Eight neutrons in the 0k17/2 shell with a quadrupole force: bounds on the lowest I = 22 level

Eight neutrons occupy one j = 17/2 orbit, a finite basis of 18 states. In MeV,
H = −n₀ − 0.89 n₂ − 0.65 n₄ − 0.32 n₆ + 0.04 n₈ + 0.35 n₁₀ + 0.5 n₁₂ + 0.37 n₁₄ − 0.21 n₁₆,
where n_J counts the pairs of angular momentum J = 0, 2, …, 16. The pair energies are those of a pure quadrupole–quadrupole attraction, rounded. Bound E, the lowest of the 43 levels with total spin I = 22.

Bounds are rounded outwards (lower ones down, upper ones up), and the certificate's collected terms down. Gaps and percentages come from the printed numbers.

⟨H⟩ depends only on the mean n_J ≥ 0, so minimizing it under any conditions that every state obeys bounds E from below. There are 8·7/2 = 28 pairs, so E ≥ 28·(−1) = −28. Written as a sum over pairs, I² fixes X = 6 n₂ + 20 n₄ + 42 n₆ + 72 n₈ + 110 n₁₀ + 156 n₁₂ + 210 n₁₄ + 272 n₁₆ at I(I + 1) + 8·6·j(j + 1) = 506 + 3876 = 4382. These sum rules give −15.28, at n₀ ≈ 11.89 and n₁₆ ≈ 16.11.

The square of the rank-k multipole operator (k = 2, …, 17) can't be negative. Recoupled into pairs, it is G_k = 8 + 2 Σ R_k(J) n_J ≥ 0, with R_k(J) = −18{17/2 17/2 J; 17/2 17/2 k} (a 6j symbol). With v particles unpaired (the seniority), the quasi-spin Casimir gives n₀ = (8 − v)(12 − v)/36. The levels divide into 3 with v = 4, 15 with v = 6 and 25 with v = 8, so n₀ ≤ 8/9.

Of these 17 inequalities the minimum violates nine. Each step imposes the violated one that raises the bound most. Only the closest runners-up are named, and bounds come from the unrounded minima.
1. G₃ = 8 − (9044 n₀ + 7091 n₂ + 3241 n₄ − 994 n₆ − 3766 n₈ − 3595 n₁₀ − 329 n₁₂ + 3640 n₁₄ + 1904 n₁₆)/4522 is −22.6 there. Imposing G₃ ≥ 0 gives E ≥ −9.10, at n₄ ≈ 5.23, n₆ ≈ 8.33 and n₁₆ ≈ 14.44. In its place, G₅ (which was −31) would give −11.16, G₁₇ (which was −16) would give −11.28 and G₇ (which was −23) would give −13.72.
2. G₄ = 8 + (14212 n₀ + 9229 n₂ + 763 n₄ − 5474 n₆ − 5126 n₈ + 935 n₁₀ + 5489 n₁₂ + 440 n₁₄ − 6256 n₁₆)/7106 is −10.6 there. Imposing G₄ ≥ 0 gives E ≥ −7.32, at n₀ ≈ 5.06, n₈ ≈ 8.74, n₁₀ ≈ 0.676 and n₁₆ ≈ 13.52. In its place, G₆ (which was −10) would give −8.66 and G₁₆ (which was −2.6) would give −9.03.
3. G₅ ≈ 8 − 2 n₀ − 0.983 n₂ + 0.4206 n₄ + 0.8345 n₆ + 0.0042 n₈ − 0.7209 n₁₀ − 0.0181 n₁₂ + 0.707 n₁₄ − 0.9303 n₁₆ is −15 there. Imposing G₅ ≥ 0 gives E ≥ −5.40, at n₄ ≈ 7.673, n₆ ≈ 2.043, n₁₀ ≈ 2.305, n₁₂ ≈ 3.941 and n₁₆ ≈ 12.038. In its place, G₁₇ (which was −2.4) would give −6.86.
4. G₆ ≈ 8 + 2 n₀ + 0.6347 n₂ − 0.7703 n₄ − 0.4437 n₆ + 0.6201 n₈ + 0.2212 n₁₀ − 0.6705 n₁₂ + 0.518 n₁₄ − 0.7248 n₁₆ is −9.7 there. Imposing G₆ ≥ 0 gives E ≥ −4.60, at n₀ ≈ 2.51, n₆ ≈ 7.70, n₈ ≈ 0.982, n₁₂ ≈ 4.30, n₁₄ ≈ 1.41 and n₁₆ ≈ 11.11. In its place, G₁₆ (which was −0.33) would give −5.38.
5. G₇ ≈ 8 − 2 n₀ − 0.2706 n₂ + 0.8762 n₄ − 0.1587 n₆ − 0.5775 n₈ + 0.556 n₁₀ − 0.1241 n₁₂ − 0.1484 n₁₄ − 0.4522 n₁₆ is −4.6 there. Imposing G₇ ≥ 0 gives E ≥ −4.45, at n₂ ≈ 3.098, n₄ ≈ 1.167, n₆ ≈ 4.029, n₈ ≈ 3.254, n₁₂ ≈ 3.596, n₁₄ ≈ 1.957 and n₁₆ ≈ 10.899. In its place, n₀ ≤ 8/9 would give −4.52.
Now all 17 hold. For a certificate, subtract the conditions with rounded multipliers, collect terms, and give all 28 pairs the lowest coefficient:
H ≥ H − 0.507 G₃ − 0.4247 G₄ − 0.2886 G₅ − 0.1381 G₆ − 0.0349 G₇ − 0.004522 (X − 4382)
≥ 8.6690 − 0.4646 n₀ − 0.4683 n₂ − 0.4683 n₄ − 0.4683 n₆ − 0.4682 n₈ − 0.4483 n₁₀ − 0.4683 n₁₂ − 0.4682 n₁₄ − 0.4683 n₁₆
≥ 8.6690 − 28·0.4683 ≥ −4.45.
Leaving out one group at a time, the linear program falls to −14.05 without the odd-rank G_k and to −9.10 without the even-rank G_k, and can spare seniority.

Trial states in this sector bound E from above. The best I = 22 vector in 243 determinants (20 ms), with n_J ≈ 0.13, 1.65, 1.87, 2.82, 2.74, 2.72, 3.05, 4.76, 8.25, gives E ≤ −1.10. (A state of greatest G₂ does as well, to two decimals.) The best vector's excess of 3.35 MeV over −4.45 comes from the certificate's terms (multiplier times value in the unrounded state), led by 0.4247·2.20 for G₄ (28%), 0.507·1.79 for G₃ (27%), 0.2886·2.94 for G₅ (25%), 0.1381·3.36 for G₆ (14%) and 0.0349·3.60 for G₇ (4%).

For O of the form a†a†a† (T1) or a†a†a (T2), the three-body terms of O†O + OO† ≥ 0 cancel, which leaves 46 matrix conditions on the n_J, of size ≤ 9. Step 5 violates 23, above all T2 at rank 11/2. That one implies 13 n₀ + 14 n₂ + 14 n₄ + 15 n₆ + 23 n₈ + 16 n₁₀ + 4 n₁₂ + 86 n₁₄ − 67 n₁₆ ≥ 0, where step 5 has −353, and this cut alone gives −3.50. With all 46, a minimum (uncertified) has n_J ≈ 0.00, 2.10, 1.84, 2.92, 2.59, 2.48, 2.85, 4.66, 8.56.
conditions | E ≥ | gap | time
sum rules | −15.28 | 521% | <1 ms
linear program | −4.45 | 123% | 4 ms
+ T1 | −3.40 | 85% | 40 ms
+ T2 | −1.69 | 22% | 0.1 s
Gaps to the upper bound are shares of the 2.72 MeV of binding below 1.62, the mean energy of all states. So −1.69 ≤ E ≤ −1.10 MeV, with the lower bound from the T2 row, whose own certificate isn't printed.

Nearby spins have these numbers of levels, two lower bounds and upper bound.
I | levels | linear program | + T1, T2 | E ≤
18 | 64 | −5.19 | −2.34 | −1.64
19 | 53 | −5.02 | −2.19 | −1.23
20 | 54 | −4.84 | −2.03 | −1.38
21 | 43 | −4.65 | −1.86 | −0.90
22 | 43 | −4.45 | −1.69 | −1.10
23 | 33 | −4.24 | −1.50 | −0.53
24 | 33 | −4.02 | −1.31 | −0.78
25 | 25 | −3.80 | −1.11 | −0.13
A further trial vector, of unrestricted spin, puts the ground state at or below −3.20. Run on all 40 possible spins, listed or not, the linear program leaves I ≤ 27 for it, the least bound among the rest being −3.06 at I = 28. Adding T1 and T2 leaves I ≤ 10, the least bound among the rest being −3.18 at I = 11.